First hole band in a continuum model of twisted bilayer WS₂ at 2.5°, with a 2 meV bias

Take a moiré period of 7.3 nm and a mass of 0.4 mₑ, rounded so that a wave p = (h, j), in reciprocal vectors 60° apart, costs 94|p|² = 94(h² + hj + j²) meV. Summing over g = (1, 0), (−1, 1), (0, −1), and with illustrative couplings, one valley's holes see −42 Σ cos(g·r + 145°) + 1 in layer 1 and −42 Σ cos(g·r − 145°) − 1 in layer 2. Tunnelling out of layer 2 multiplies by −13 Σ exp(iq·r), over q = (−1/3, −1/3), (2/3, −1/3), (−1/3, 2/3). Bloch vector k has p = k + G + K in layer 1 and k + G − K in layer 2, with K = (1/3, 1/3). G is any reciprocal vector. With bands E₁(k) ≤ E₂(k) ≤ …, bound the first one's width W and the gap Δ = min E₂ − max E₁, and test whether the band is topological.

Bounds not marked as approximate are rounded outwards (lower ones down, upper ones up), scaled squared distances up and margins down. Percentages and bounds on W and Δ come from the printed numbers.

The potential is at least −115.2 and the tunnelling at most 39 in norm, so H ≥ 94|p|² − 154.2. Using that on the waves beyond a cutoff, in the Schur complement, gives a lower matrix to set against Ritz's. At Γ and ±K, combine each wave with its turns by 120°, which takes (1, 0) to (−1, 1), and by 240°, weighted by 1, ωᵐ and ω²ᵐ, with ω = exp(2πi/3). H conserves this rotation index m, and the waves with |p|² ≤ 1/3 give these small matrices:

k | m | layer: diagonal entry | size of coupling | lowest level ≤ | with more waves
Γ | 0 | 1: 94/3 + 1 − 42 cos 145° ≈ 66.738; 2: 94/3 − 1 − 42 cos 145° ≈ 64.738 | 26 | 39.72 | [29.15, 29.16]
Γ | 1 | 1: 94/3 + 1 − 42 cos 265° ≈ 35.99; 2: 94/3 − 1 − 42 cos 265° ≈ 33.99 | 13 | 21.96 | [13.76, 13.77]
Γ | 2 | 1: 94/3 + 1 − 42 cos 25° ≈ −5.73; 2: 94/3 − 1 − 42 cos 25° ≈ −7.73 | 13 | −19.76 | [−29.28, −29.27]
K | 0 | 1: 94/3 + 1 − 42 cos 145° ≈ 66.74; 2: −1 | 13√3 | −7.80 | [−32.47, −32.46]
K | 1 | 1: 94/3 + 1 − 42 cos 25° ≈ −5.73 | – | −5.73 | [−23.01, −23.00]
K | 2 | 1: 94/3 + 1 − 42 cos 265° ≈ 35.994 | – | 36.00 | [24.55, 24.56]
−K | 0 | 1: 1; 2: 94/3 − 1 − 42 cos 145° ≈ 64.74 | 13√3 | −6.15 | [−30.61, −30.60]
−K | 1 | 2: 94/3 − 1 − 42 cos 25° ≈ −7.73 | – | −7.73 | [−24.96, −24.95]
−K | 2 | 2: 94/3 − 1 − 42 cos 265° ≈ 33.994 | – | 34.00 | [22.96, 22.97]

In the whole zone |k| ≤ 1/√3, and one lower matrix serves for all levels below −16 if the omitted waves lie higher:

waves | omitted waves at least | upper − lower for E₁ and E₂ at the corners
24 | 94(√(13/3) − 1/√3)² − 154.2 ≈ 59 | up to about 5.8
42 | 94(√(19/3) − 1/√3)² − 154.2 ≈ 199 | up to about 0.24
72 | 94(√(31/3) − 1/√3)² − 154.2 ≈ 500 | up to about 0.0024

The rotations and a mirror with complex conjugation leave 1/6 of the zone, a triangle with corners Γ = (0, 0), K′ = (2/3, −1/3) and K = (1/3, 1/3) (K′ is equivalent to −K). Cut it into cells, and let μ ≤ E₁ be the lower matrix's least eigenvalue. For any point c, μ − 94|k − c|² is concave in k, so its least value at the corners bounds the whole cell. With rounded entries, four triangles give E₁ ≥ −37.24:

corners | μ there | c | 94 × squared distance to c | least difference
Γ, (1/3, −1/6), (1/6, 1/6) | −29.28, −29.79, −30.48 | (0.18, 0.01) | 3.23, 2.60, 2.13 | −32.61
(1/6, 1/6), (1/3, −1/6), K | −30.48, −29.79, −32.48 | (0.33, 0.11) | 1.94, 7.11, 4.76 | −37.24
(1/3, −1/6), (1/2, 0), K | −29.79, −30.28, −32.48 | (0.33, 0.11) | 7.11, 2.10, 4.76 | −37.24
(1/3, −1/6), K′, (1/2, 0) | −29.79, −30.61, −30.28 | (0.52, −0.17) | 3.22, 2.28, 2.44 | −33.01

From above, freeze each cell's lowest state at its centre. Its energy is convex in k, so the corners prove E₁ ≤ −22.39:

corners | frozen state's energy there
Γ, (1/3, −1/6), (1/6, 1/6) | −26.43, −27.06, −27.44
(1/6, 1/6), (1/3, −1/6), K | −29.77, −22.43, −26.95
(1/3, −1/6), (1/2, 0), K | −22.39, −29.47, −26.97
(1/3, −1/6), K′, (1/2, 0) | −27.24, −28.11, −27.11

E₂ is bounded from below like E₁, after adding to the lower matrix a large multiple of the projector on the centre's lowest state, which has rank one. Conversely, E₁ ≤ −32.4696 at K, E₁ ≥ −29.2772 at Γ and E₂ ≤ −25.4038 at about (0.544, −0.089), found by the bisection below, so Δ ≤ 3.8734 and W ≥ 3.1924. The slack is the distance to that, as a share of it. Now bisect the worst cell repeatedly, each half keeping its parent's bound if that is better. Here the corner values and distances aren't rounded.

triangles, at most | min E₁ ≥ | max E₁ ≤ | min E₂ ≥ | W ≤ | slack | time
4 | −37.08 | −22.39 | −30.23 | 14.69 | 360% | 0.2 s
16 | −32.52 | −27.96 | −25.79 | 4.56 | 43% | 0.6 s
64 | −32.471 | −29.253 | −25.406 | 3.218 | 0.80% | 2.7 s
256 | −32.4703 | −29.2770 | −25.4055 | 3.1933 | 0.028% | 4.0 s

So 3.1924 ≤ W ≤ 3.1933 and 3.8715 ≤ Δ ≤ 3.8734 meV. The band is isolated, with Δ/W ≥ 1.2, and has m = 2, 0 and 0 at Γ, K and −K. Up to sign, their sum is the Chern number modulo 3, so it isn't zero.

As the tunnelling varies from its 13 meV, these are the lowest state's m and the least margin by which it lies below the next:

tunnelling | Γ | K | −K
2 | 2, by 2.6 | 0, by 8.3 | 0, by 4.3
5 | 2, by 4.7 | 0, by 8.4 | 0, by 4.5
12 | 2, by 10 | 0, by 9.2 | 0, by 5.4
30 | 2, by 25 | 0, by 14 | 0, by 11